# Finding the square that refutes an approximate density matrix: 6 electrons in 5 orbitals of thiozone with its S1–S2–S3 angle at 80°

Thiozone (S₃, SMILES S=S=S, with its heavy atoms numbered from the left), with its S1–S2–S3 angle set to 80°. Bond lengths in Å: S1–S2, S2–S3 1.93. We keep 6 electrons in 5 delocalized RHF/6-31G* orbitals, named by their main parts, and freeze the other 42. Filled in the mean field: 1 = σ(S1–S2), 2 = π(S1–S2) + π(S2–S3), 3 = π(S1–S2) − π(S2–S3). Empty: 4 = π*(S1–S2–S3), 5 = σ*(S1–S2).

H = Σ h_pq E_pq + ½ Σ (pq|rs) (E_pq E_rs − δ_qr E_ps), where E_pq = a†_p↑ a_q↑ + a†_p↓ a_q↓. It is defined by these rounded integrals, in units of 5 millihartree, with h_pq = h_qp and (pq|rs) = (qp|rs) = (rs|pq). Any others are zero.
h11 = −553, h22 = −429, h33 = −353, h44 = −363, h55 = −368, h15 = 6, h23 = −19, h24 = 23, h34 = −18
(11|11) = 121, (11|22) = 76, (11|33) = 61, (11|44) = 67, (11|55) = 91, (22|22) = 72, (22|33) = 57, (22|44) = 65, (22|55) = 66, (33|33) = 66, (33|44) = 59, (33|55) = 58, (44|44) = 64, (44|55) = 62, (55|55) = 83
(12|12) = 6, (13|13) = 2, (14|14) = 2, (15|15) = 19, (23|23) = 12, (24|24) = 16, (25|25) = 3, (34|34) = 17, (35|35) = 2, (45|45) = 3
(11|15) = −4, (11|23) = 11, (11|24) = −9, (11|34) = 9, (22|15) = −7, (22|24) = −10, (33|15) = 6, (33|24) = 9, (44|15) = −3, (44|24) = −4, (55|15) = 3, (55|23) = 10, (55|24) = −5, (55|34) = 12
(12|13) = 3, (12|14) = −2, (12|25) = −1, (12|35) = 1, (12|45) = 4, (13|25) = 1, (13|35) = 2, (13|45) = 2, (14|25) = 2, (14|35) = 1, (14|45) = −1, (15|23) = 6, (15|24) = 12, (15|34) = 7, (23|34) = 13, (25|35) = 1, (25|45) = −1, (35|45) = 1

Proved bounds are rounded outwards. Means, estimates and other approximate numbers below are rounded one at a time, so a list of them can miss its exact total in the last digit, and one that shows as zero may just be small.

Several common approximations to the lowest energy E of 6 electrons aren't the energy of any state, so they can fall below E. When one does, its one- and two-electron density matrices must give a negative mean to some operator that is really nonnegative. The aim is to find a simple one, a square |A|² = A†A, since the same squares are what a rigorous lower bound would need.

## A trial state

H is small enough to diagonalize numerically, so we use the ground state and its energy to choose a short trial state, allowing up to six configurations and 20 determinants in all. For an upper bound, mix these configurations, where |2↑2↓0⟩ means a†_1↑ a†_1↓ a†_2↑ a†_3↑ a†_3↓ a†_4↓ acting on the vacuum, and so on:
φ1 = |22200⟩
φ2 = |22020⟩
φ3 = |2↑2↓0⟩ − |2↓2↑0⟩
φ4 = |↑↑2↓↓⟩ − |↑↓2↑↓⟩ − |↓↑2↓↑⟩ + |↓↓2↑↑⟩
φ5 = |02202⟩
φ6 = |↑2↑↓↓⟩ − 2|↑2↓↑↓⟩ + |↑2↓↓↑⟩ + |↓2↑↑↓⟩ − 2|↓2↑↓↑⟩ + |↓2↓↑↑⟩
The determinant |22200⟩ has the energy −2·553 − 2·429 − 2·353 + 121 + 72 + 66 + 4·76 + 4·61 + 4·57 − 2·6 − 2·2 − 2·12 = −1675. By the Slater–Condon rules, the lower triangle of ⟨φi|H + 1675|φj⟩ is
φ1: 0
φ2: 17, 26
φ3: 4, −26, 120
φ4: 44, 0, 12, 856
φ5: 19, 0, 0, 40, 286
φ6: 42, 30, −36, 6, 30, 1890
Take ψ = 200 φ1 − 101 φ2 − 24 φ3 − 9 φ4 − 11 φ5 − 3 φ6. Then ⟨ψ|H + 1675|ψ⟩ = −659946 and ⟨ψ|ψ⟩ = 51906, so E ≤ −1675 − 659946/51906 ≤ −1687.71.

## Three approximations

For each excited configuration φk, let v be its matrix element with φ1, d its diagonal element in the matrix above, and s = ⟨φk|φk⟩. Second-order (Epstein–Nesbet) perturbation theory gives it the amplitude −v/d and lowers the energy by v²/d. Treating the excitations as independent solves each 2 × 2 problem with φ1 exactly, which lowers the energy by √((d/2s)² + v²/s) − d/2s. The coupled electron pair approximation CEPA(0) keeps the couplings between the excitations, and solves Σ_l K_kl t_l = −v_k, with K the excited configurations' block of the matrix above. Each excitation then lowers the energy by −v t. We confine all three methods to these configurations, which we picked from the single and double excitations of φ1 in the ground state.

| configuration | v | d | s | second order | independent | CEPA(0) t | −v t |
| --- | --- | --- | --- | --- | --- | --- | --- |
| φ2 | 17 | 26 | 1 | 11.115 | 8.401 | −0.8587 | 14.598 |
| φ3 | 4 | 120 | 2 | 0.133 | 0.133 | −0.2183 | 0.873 |
| φ4 | 44 | 856 | 4 | 2.262 | 2.238 | −0.0455 | 2.002 |
| φ5 | 19 | 286 | 1 | 1.262 | 1.257 | −0.05884 | 1.118 |
| φ6 | 42 | 1890 | 12 | 0.933 | 0.928 | −0.01167 | 0.490 |

The energies are about −1690.71 from second-order perturbation theory, −1687.96 from independent excitations and −1694.08 from CEPA(0). Diagonalizing gives E ≈ −1689.63 (computed, not proved), so two of them are too low. Consider CEPA(0).

## Its density matrices

The linear equations make ⟨u|H − E₁|u⟩ stationary, for u = φ1 + Σ t φ and E₁ the energy of φ1, and its value is then Σ v t. So the method's energy is Σ w ⟨u|H|u⟩ for these unnormalized vectors u and weights w, with the amplitudes rounded:
u1 = φ1 − 0.859 φ2 − 0.218 φ3 − 0.046 φ4 − 0.059 φ5 − 0.012 φ6, with w = 1
u2 = φ1, with w = −0.846602
The last weight makes Σ w ⟨u|u⟩ = 1. With these rounded amplitudes, taking the means of all one- and two-electron operators by the same rule gives the energy −1694.08 and the occupations (1.983, 1.896, 0.523, 1.581, 0.017), after rounding. Only φ1 has a negative weight. So a square can be negative only if it is smaller on u1 than on φ1, for their lengths.

## The search

Let P_pp = a_p↓ a_p↑ and P_pq = a_q↓ a_p↑ + a_p↓ a_q↑ remove singlet pairs, let R_pq = (√2 a_q↑ a_p↑, a_q↓ a_p↑ + a_q↑ a_p↓, √2 a_q↓ a_p↓) remove a triplet pair, and let S_pq = ½ a_p† σ a_q, with σ the Pauli matrices. Write P12 for P_pq with p = 1 and q = 2, and so on, and sum a vector's square over its components. Squares of the P and R make up the D condition, those of their adjoints the Q condition, and those of the E and S the G condition. In each of the six types P, R, P†, R†, E and S, start from an operator A that annihilates φ1, and an operator B that takes φ1, or another configuration, to the same place as A takes an excited configuration. The mean of |A + cB|² is least at c = −⟨A†B⟩/⟨B†B⟩, where it is ⟨A†A⟩ − ⟨A†B⟩²/⟨B†B⟩. To find such pairs, compute these means for every A that annihilates φ1 and every B of its type that doesn't, apart from the E_pp and S_pp.

Of the 55 pairs with |⟨A†B⟩| > 0.02 and ⟨B†B⟩ > 0.1, the table has the eight with the largest ⟨A†B⟩²/⟨B†B⟩, taking at most two of each type.

| A | B | ⟨A†A⟩ | ⟨A†B⟩ | ⟨B†B⟩ | least mean |
| --- | --- | --- | --- | --- | --- |
| P24 | P33 | 1.68451 | −0.37452 | 0.26039 | 1.1458 |
| P44 | P33 | 0.73788 | −0.85900 | 0.26039 | −2.0959 |
| R34 | R23 | 0.3114 | 1.3080 | 1.2570 | −1.0497 |
| P24† | P44† | 0.20702 | 0.43600 | 0.15688 | −1.0047 |
| P33† | P44† | 0.73788 | −0.85900 | 0.15688 | −3.9656 |
| R25† | R45† | 0.2978 | 1.3080 | 1.2191 | −1.1056 |
| E34 | E43 | 1.47835 | −1.71800 | 0.41986 | −5.5514 |
| S34 | S43 | 1.107038 | 1.288500 | 0.313168 | −4.1944 |

An operator can take part in several excitations, and then it needs a partner for each. So in each type, take up to ten operators from the leading pairs, and try every set of two to four of them that has an A and a B and is connected by means above 0.02 in size. The best set is the one whose matrix of means ⟨X†Y⟩ has the lowest eigenvalue, after a penalty for each extra operator. Of the 97 sets tried, the best in each type has only two operators.

## A negative square

Among the best sets of each type, the most negative eigenvalue is about −0.8486, and comes from moving an electron. Rounding its eigenvector gives the square
|0.74 E34 + E43|²
Its matrix elements ⟨u|·|u⟩ in u1 and u2 are about 0.37997 and 2.00000. With their weights these add up to about −1.31323, and exact arithmetic confirms that the sum is negative. In ψ, which is a real state, the same square has the mean 0.64249.

## Result

So it is proved that no state, pure or mixed, has these density matrices: they break the G condition. The lowest eigenvalues of the whole D, Q and G matrices, in these operators, are about −0.6066, −0.6521 and −0.9064. Imposing all three conditions and minimizing gives a lower bound of about −1690.09 (computed, not proved), which rules out the approximate energy too, by 3.99.

# The same method for 6 electrons in 5 orbitals of thiozone with its S1–S2–S3 angle at 100°

Thiozone (S₃, SMILES S=S=S, with its heavy atoms numbered from the left), with its S1–S2–S3 angle set to 100°. Bond lengths in Å: S1–S2, S2–S3 1.93. We keep 6 electrons in 5 delocalized RHF/6-31G* orbitals, named by their main parts, and freeze the other 42. Filled in the mean field: 1 = σ(S1–S2), 2 = π(S1–S2) + π(S2–S3), 3 = π(S1–S2) − π(S2–S3). Empty: 4 = π*(S1–S2–S3), 5 = σ*(S1–S2).

H = Σ h_pq E_pq + ½ Σ (pq|rs) (E_pq E_rs − δ_qr E_ps), where E_pq = a†_p↑ a_q↑ + a†_p↓ a_q↓. It is defined by these rounded integrals, in units of 5 millihartree, with h_pq = h_qp and (pq|rs) = (qp|rs) = (rs|pq). Any others are zero.
h11 = −556, h22 = −422, h33 = −349, h44 = −355, h55 = −365, h15 = 11, h23 = −22, h24 = 30, h34 = −21
(11|11) = 123, (11|22) = 76, (11|33) = 60, (11|44) = 67, (11|55) = 92, (22|22) = 71, (22|33) = 56, (22|44) = 64, (22|55) = 65, (33|33) = 63, (33|44) = 58, (33|55) = 57, (44|44) = 63, (44|55) = 62, (55|55) = 82
(12|12) = 6, (13|13) = 2, (14|14) = 2, (15|15) = 19, (23|23) = 13, (24|24) = 16, (25|25) = 3, (34|34) = 18, (35|35) = 2, (45|45) = 3
(11|15) = −4, (11|23) = 12, (11|24) = −10, (11|34) = 11, (22|15) = −8, (22|24) = −11, (33|15) = 5, (33|24) = 7, (44|15) = −3, (44|24) = −5, (55|15) = 2, (55|23) = 11, (55|24) = −6, (55|34) = 12
(12|13) = 3, (12|14) = −2, (12|25) = −1, (12|35) = 1, (12|45) = 4, (13|35) = 2, (13|45) = 2, (14|25) = 2, (14|35) = 1, (14|45) = −1, (15|23) = 6, (15|24) = 11, (15|34) = 8, (23|34) = 14, (25|35) = 1, (25|45) = −1, (35|45) = 1

Several common approximations to the lowest energy E of 6 electrons aren't the energy of any state, so they can fall below E.

## A trial state

H is small enough to diagonalize numerically, so we use the ground state and its energy to choose a short trial state, allowing up to six configurations and 20 determinants in all. For an upper bound, mix these configurations, where |2↑2↓0⟩ means a†_1↑ a†_1↓ a†_2↑ a†_3↑ a†_3↓ a†_4↓ acting on the vacuum, and so on:
φ1 = |22200⟩
φ2 = |22020⟩
φ3 = |↑↑2↓↓⟩ − 2|↑↓2↑↓⟩ + |↑↓2↓↑⟩ + |↓↑2↑↓⟩ − 2|↓↑2↓↑⟩ + |↓↓2↑↑⟩
φ4 = |02202⟩
φ5 = |20220⟩
φ6 = |2↑2↓0⟩ − |2↓2↑0⟩
The determinant |22200⟩ has the energy −2·556 − 2·422 − 2·349 + 123 + 71 + 63 + 4·76 + 4·60 + 4·56 − 2·6 − 2·2 − 2·13 = −1671. By the Slater–Condon rules, the lower triangle of ⟨φi|H + 1671|φj⟩ is
φ1: 0
φ2: 18, 42
φ3: 66, 0, 2496
φ4: 19, 0, 42, 291
φ5: 16, 13, 42, 0, 96
φ6: 2, −28, 30, 0, 14, 122
Take ψ = 50 φ1 − 18 φ2 − φ3 − 3 φ4 − 4 φ5 − 4 φ6. Then ⟨ψ|H + 1671|ψ⟩ = −30573 and ⟨ψ|ψ⟩ = 2893, so E ≤ −1671 − 30573/2893 ≤ −1681.56.

## Three approximations

| configuration | v | d | s | second order | independent | CEPA(0) t | −v t |
| --- | --- | --- | --- | --- | --- | --- | --- |
| φ2 | 18 | 42 | 1 | 7.7143 | 6.6586 | −0.48017 | 8.6431 |
| φ3 | 66 | 2496 | 12 | 1.7452 | 1.7308 | −0.022782 | 1.5036 |
| φ4 | 19 | 291 | 1 | 1.2405 | 1.2353 | −0.062004 | 1.1781 |
| φ5 | 16 | 96 | 1 | 2.6667 | 2.5964 | −0.075292 | 1.2047 |
| φ6 | 2 | 122 | 2 | 0.0328 | 0.0328 | −0.11235 | 0.2247 |

The energies are about −1684.40 from second-order perturbation theory, −1683.25 from independent excitations and −1683.75 from CEPA(0). Diagonalizing gives E ≈ −1682.98 (computed, not proved), so all three are too low. Consider CEPA(0).

## Its density matrices

The linear equations make ⟨u|H − E₁|u⟩ stationary, for u = φ1 + Σ t φ and E₁ the energy of φ1, and its value is then Σ v t. So the method's energy is Σ w ⟨u|H|u⟩ for these unnormalized vectors u and weights w, with the amplitudes rounded:
u1 = φ1 − 0.48 φ2 − 0.023 φ3 − 0.062 φ4 − 0.075 φ5 − 0.112 φ6, with w = 1
u2 = φ1, with w = −0.271305
With these rounded amplitudes, taking the means of all one- and two-electron operators by the same rule gives the energy −1683.75 and the occupations (1.986, 1.957, 1.539, 0.503, 0.014), after rounding. Only φ1 has a negative weight. So a square can be negative only if it is smaller on u1 than on φ1, for their lengths.

## The search

Of the 42 pairs with |⟨A†B⟩| > 0.02 and ⟨B†B⟩ > 0.1, the table has the eight with the largest ⟨A†B⟩²/⟨B†B⟩, taking at most two of each type.

| A | B | ⟨A†A⟩ | ⟨A†B⟩ | ⟨B†B⟩ | least mean |
| --- | --- | --- | --- | --- | --- |
| P44 | P33 | 0.2360 | −0.4800 | 0.7696 | −0.0634 |
| R14 | R12 | 1.5041 | −0.6216 | 5.8330 | 1.4379 |
| R34 | R23 | 0.1281 | 0.6216 | 4.4895 | 0.0420 |
| P24† | P44† | 0.0597 | 0.2240 | 0.7325 | −0.0088 |
| P33† | P44† | 0.2304 | −0.4800 | 0.7325 | −0.0841 |
| R25† | R45† | 0.1217 | 0.6216 | 4.4506 | 0.0349 |
| E34 | E43 | 0.4608 | −0.9600 | 1.4965 | −0.1550 |
| S34 | S43 | 0.3456 | 0.7200 | 1.1224 | −0.1163 |

Of the 56 sets tried, here is the best in each type, unless it has only two operators, with the lower triangle of its matrix of means.

For adding a triplet pair:
R12†: 0.0032
R14†: 0.0000, 0.0358
R25†: 0.0155, −0.0378, 0.1217
R45†: 0.1380, 0.0309, 0.6216, 4.4506
Before rounding, its lowest eigenvalue is about −0.0084.

## A negative square

Among the best sets of each type, the most negative eigenvalue is about −0.1121, and comes from moving an electron. Rounding its eigenvector gives the square
|E34 + 0.6 E43|²
Its matrix elements ⟨u|·|u⟩ in u1 and u2 are about 0.042885 and 0.720000. With their weights these add up to about −0.15245, and exact arithmetic confirms that the sum is negative. In ψ, which is a real state, the same square has the mean 0.10727.

## Result

So it is proved that no state, pure or mixed, has these density matrices: they break the G condition. The lowest eigenvalues of the whole D, Q and G matrices, in these operators, are about −0.0533, −0.0693 and −0.1210. Imposing all three conditions and minimizing gives a lower bound of about −1683.33 (computed, not proved), which rules out the approximate energy too, by 0.42.

# The same method for 6 electrons in 5 orbitals of thiozone with its S1–S2–S3 angle at 160°

Thiozone (S₃, SMILES S=S=S, with its heavy atoms numbered from the left), with its S1–S2–S3 angle set to 160°. Bond lengths in Å: S1–S2, S2–S3 1.93. We keep 6 electrons in 5 delocalized RHF/6-31G* orbitals, named by their main parts, and freeze the other 42. Filled in the mean field: 1 = σ(S1–S2), 2 = π(S1–S2) + π(S2–S3), 3 = π(S1–S2) − π(S2–S3). Empty: 4 = π*(S1–S2–S3), 5 = σ*(S1–S2).

H = Σ h_pq E_pq + ½ Σ (pq|rs) (E_pq E_rs − δ_qr E_ps), where E_pq = a†_p↑ a_q↑ + a†_p↓ a_q↓. It is defined by these rounded integrals, in units of 5 millihartree, with h_pq = h_qp and (pq|rs) = (qp|rs) = (rs|pq). Any others are zero.
h11 = −541, h22 = −404, h33 = −340, h44 = −349, h55 = −357, h15 = 18, h23 = −24, h24 = 40, h34 = −20
(11|11) = 119, (11|22) = 72, (11|33) = 57, (11|44) = 67, (11|55) = 91, (22|22) = 67, (22|33) = 55, (22|44) = 64, (22|55) = 63, (33|33) = 60, (33|44) = 57, (33|55) = 57, (44|44) = 64, (44|55) = 62, (55|55) = 84
(12|12) = 6, (13|13) = 2, (14|14) = 3, (15|15) = 19, (23|23) = 17, (24|24) = 16, (25|25) = 3, (34|34) = 18, (35|35) = 2, (45|45) = 3
(11|15) = −8, (11|23) = 14, (11|24) = −13, (11|34) = 10, (22|15) = −8, (22|24) = −11, (33|15) = 3, (33|24) = 5, (44|15) = −5, (44|24) = −7, (55|15) = 2, (55|23) = 14, (55|24) = −5, (55|34) = 13
(12|13) = 3, (12|14) = −3, (12|25) = −1, (12|35) = 1, (12|45) = 4, (13|14) = −1, (13|25) = 1, (13|35) = 2, (13|45) = 2, (14|25) = 2, (14|35) = 1, (14|45) = −1, (15|23) = 7, (15|24) = 11, (15|34) = 8, (23|34) = 16, (25|35) = 2, (35|45) = 1

Several common approximations to the lowest energy E of 6 electrons aren't the energy of any state, so they can fall below E.

## A trial state

H is small enough to diagonalize numerically, so we use the ground state and its energy to choose a short trial state, allowing up to six configurations and 20 determinants in all. For an upper bound, mix these configurations, where |↑↓2↑↓⟩ means a†_1↑ a†_2↓ a†_3↑ a†_3↓ a†_4↑ a†_5↓ acting on the vacuum, and so on:
φ1 = |22200⟩
φ2 = |22020⟩
φ3 = |↑↑2↓↓⟩ − 2|↑↓2↑↓⟩ + |↑↓2↓↑⟩ + |↓↑2↑↓⟩ − 2|↓↑2↓↑⟩ + |↓↓2↑↑⟩
φ4 = |20220⟩
φ5 = |02202⟩
φ6 = |↑2↑↓↓⟩ − 2|↑2↓↑↓⟩ + |↑2↓↓↑⟩ + |↓2↑↑↓⟩ − 2|↓2↑↓↑⟩ + |↓2↓↑↑⟩
The determinant |22200⟩ has the energy −2·541 − 2·404 − 2·340 + 119 + 67 + 60 + 4·72 + 4·57 + 4·55 − 2·6 − 2·2 − 2·17 = −1638. By the Slater–Condon rules, the lower triangle of ⟨φi|H + 1638|φj⟩ is
φ1: 0
φ2: 18, 62
φ3: 66, 0, 2580
φ4: 16, 17, 42, 99
φ5: 19, 0, 42, 0, 303
φ6: 48, 36, 6, 0, 36, 2196
Take ψ = 200 φ1 − 44 φ2 − 4 φ3 − 21 φ4 − 11 φ5 − 3 φ6. Then ⟨ψ|H + 1638|ψ⟩ = −382410 and ⟨ψ|ψ⟩ = 42798, so E ≤ −1638 − 382410/42798 ≤ −1646.93.

## Three approximations

| configuration | v | d | s | second order | independent | CEPA(0) t | −v t |
| --- | --- | --- | --- | --- | --- | --- | --- |
| φ2 | 18 | 62 | 1 | 5.226 | 4.847 | −0.2507 | 4.513 |
| φ3 | 66 | 2580 | 12 | 1.688 | 1.675 | −0.02283 | 1.507 |
| φ4 | 16 | 99 | 1 | 2.586 | 2.522 | −0.1089 | 1.742 |
| φ5 | 19 | 303 | 1 | 1.191 | 1.187 | −0.05755 | 1.093 |
| φ6 | 48 | 2196 | 12 | 1.049 | 1.043 | −0.01674 | 0.804 |

The energies are about −1649.74 from second-order perturbation theory, −1649.27 from independent excitations and −1647.66 from CEPA(0). Diagonalizing gives E ≈ −1648.15 (computed, not proved), so two of them are too low. Consider independent excitations.

## Its density matrices

For u = φ1 + t φk, and E₁ the energy of φ1, ⟨u|H − E₁|u⟩ is 2tv + t²d. Dividing by ⟨u|u⟩ and minimizing solves the 2 × 2 problem. So the method's energy is Σ w ⟨u|H|u⟩ for these unnormalized vectors u and weights w, with the amplitudes rounded:
u1 = φ1 − 0.269 φ2, with w = 1/1.072361
u2 = φ1 − 0.025 φ3, with w = 1/1.0075
u3 = φ1 − 0.158 φ4, with w = 1/1.024964
u4 = φ1 − 0.062 φ5, with w = 1/1.003844
u5 = φ1 − 0.022 φ6, with w = 1/1.005808
u6 = φ1, with w = −4
With these rounded amplitudes, taking the means of all one- and two-electron operators by the same rule gives the energy −1649.27 and the occupations (1.979, 1.944, 1.859, 0.197, 0.021), after rounding. Only φ1 has a negative weight. So a square can be negative only if it is smaller on the other vectors, taken together, than on φ1, for their lengths.

## The search

Of the 32 pairs with |⟨A†B⟩| > 0.02 and ⟨B†B⟩ > 0.1, the table has the eight with the largest ⟨A†B⟩²/⟨B†B⟩, taking at most two of each type.

| A | B | ⟨A†A⟩ | ⟨A†B⟩ | ⟨B†B⟩ | least mean |
| --- | --- | --- | --- | --- | --- |
| P44 | P22 | 0.09183 | −0.15415 | 0.96820 | 0.0673 |
| P44 | P33 | 0.0918 | −0.2508 | 0.9267 | 0.0239 |
| P22† | P44† | 0.0244 | −0.1542 | 0.8949 | −0.0022 |
| P33† | P44† | 0.0675 | −0.2508 | 0.8949 | −0.0028 |
| E24 | E42 | 0.0599 | −0.3083 | 1.8068 | 0.0073 |
| E34 | E43 | 0.1436 | −0.5017 | 1.8060 | 0.0042 |
| S24 | S42 | 0.0375 | 0.2312 | 1.3477 | −0.0022 |
| S34 | S43 | 0.10194 | 0.37627 | 1.34873 | −0.0030 |

Of the 76 sets tried, here is the best in each type, unless it has only two operators, with the lower triangle of its matrix of means.

For removing a singlet pair:
P45: 0.0198
P12: −0.1489, 1.9341
P13: −0.1312, 0.0000, 1.8471
Before rounding, its lowest eigenvalue is about −0.0009.

For removing a triplet pair:
R45: 0.0066
R12: 0.1489, 5.7726
R13: 0.1312, 0.0000, 5.5181
Before rounding, its lowest eigenvalue is about −0.0004.

For adding a singlet pair:
P22†: 0.0244
P33†: 0.0000, 0.0675
P44†: −0.1542, −0.2508, 0.8949
Before rounding, its lowest eigenvalue is about −0.0417.

For adding a triplet pair:
R12†: 0.0037
R13†: 0.0000, 0.0029
R45†: 0.1489, 0.1312, 5.3533
Before rounding, its lowest eigenvalue is about −0.0040.

For moving an electron:
E15: 0.0275
E34: 0.0000, 0.1436
E43: −0.1312, −0.5017, 1.8060
E51: −0.1235, −0.1312, 0.0000, 1.9857
Before rounding, its lowest eigenvalue is about −0.0394.

For moving an electron with a spin matrix:
S15: 0.0074
S34: 0.0000, 0.1019
S43: 0.0328, 0.3763, 1.3487
S51: 0.0926, 0.0328, 0.0000, 1.4761
Before rounding, its lowest eigenvalue is about −0.0122.

## A negative square

Among the best sets of each type, the most negative eigenvalue is about −0.0417, and comes from adding a singlet pair. Rounding its eigenvector gives the square
|P22† + 0.98 P33† + 0.43 P44†|²
Its matrix elements ⟨u|·|u⟩ in u1, u2, u3, u4, u5 and u6 are about 0.02768, 0.18490, 0.07398, 0.18561, 0.18490 and 0.18490. With their weights these add up to about −0.08935, and exact arithmetic confirms that the sum is negative. In ψ, which is a real state, the same square has the mean 0.01171.

## Result

So it is proved that no state, pure or mixed, has these density matrices: they break the Q condition. The lowest eigenvalues of the whole D, Q and G matrices, in these operators, are about −0.0009, −0.0417 and −0.0604. Imposing all three conditions and minimizing gives a lower bound of about −1648.50 (computed, not proved), which rules out the approximate energy too, by 0.77.